A Delsarte–Yudin test of the axes through an eigenspace embedding of the triangular graph T(7) as a ground state of 1/(r² + 2) on ℝP¹³

N = 21 undirected axes in ℝ¹⁴ act as classical particles. Two at an angle θ have the distance r = sin θ. The energy E sums 1/(r² + 2) over all 210 pairs, and E₀ is its minimum. The candidate is the axes through the vertices of the triangular graph T(7), which is distance-regular with intersection array {10, 4; 1, 4}, projected on the eigenspace −2 of its adjacency matrix and normalized.

Bounds are rounded outwards (lower ones down, upper ones up). Unlike other decimals, differences from a bound (also as percentages) use its printed value.

A vertex has 10, 10 others at graph distances 1, 2. The eigenvalue equation for the inner products t_i at distance i reads 10t₁ = −2, 1 + 5t₁ + 4t₂ = −2t₁, so they are −1/5, 1/10. Their squares sum to 3/2 over all vertices, which confirms the dimension 21/(3/2) = 14. For axes these inner products are squared.

With t = cos²θ, a pair has f(t) = 1/(3 − t). The zonal polynomials of ℝP¹³ are P₁ = (14t − 1)/13, P₂ = (96t² − 32t + 1)/65, P₃ = (528t³ − 360t² + 54t − 1)/221, … Decimals are calculated from unrounded values, and then rounded.
t | partners n | f | P₁ | P₂ | P₃
1/100 | 10 | 100/299 | −43/650 | 431/40625 | −0.0022420
1/25 | 10 | 25/74 | −11/325 | −79/40625 | 9653/3453125
So E/N = ½ Σ n f = 74375/22126. The candidate's structure factors S_k = 1 + Σ n P_k are S₁ = 0, S₂ = 8829/8125, S₃ = 277779/276250, so it's a 1-design. Any configuration's S_k are sums of squares, and for h = Σ c_k P_k,
2E/N = 21c₀ − h(1) + Σ n (f − h) + Σ_(k≥1) c_k S_k.
A bound needs h ≤ f and c₁, c₂, … ≥ 0.

Interpolating f at its own 1/100, 1/100, 1/25, 1/25 gives Newton coefficients 100/299, 10000/89401, 0.0377890446, 0.0127665691, and h = 0.341813192 + 0.116116111 P₁ + 0.030961348 P₂ + 0.00534358291 P₃. It proves E₀/N ≥ 3.34192, and misses the candidate by (c₂S₂ + c₃S₃)/2 ≈ 0.0195.

With S₁ = 0 the 20 partners have the mean t = 1/40, so Jensen's inequality suggests a tangent there. At t = 1/40, f = 40/119 and f′ = 1600/14161, so the tangent is h = 33840/99127 + (10400/99127) P₁. The slack f − h = (1600/14161)(t − 1/40)²/(3 − t) is nonnegative on [0, 1). Hence E₀/N ≥ (21c₀ − h(1))/2 = (21 × 33840/99127 − 6320/14161)/2, and
3.3613445 ≤ E₀/N ≤ 3.3614300.

These bounds differ by 8.55×10⁻⁵, which is 0.15% of the 0.0568 saved over random positions. Of the slack, 49.7% comes from t = 1/100 and 50.3% from t = 1/25. The candidate is not a ground state: numerical descent reaches a verified E/N ≤ 3.3613803, which is below the candidate's E/N by 4.97×10⁻⁵, or 58% of the gap. So 3.3613445 ≤ E₀/N ≤ 3.3613803.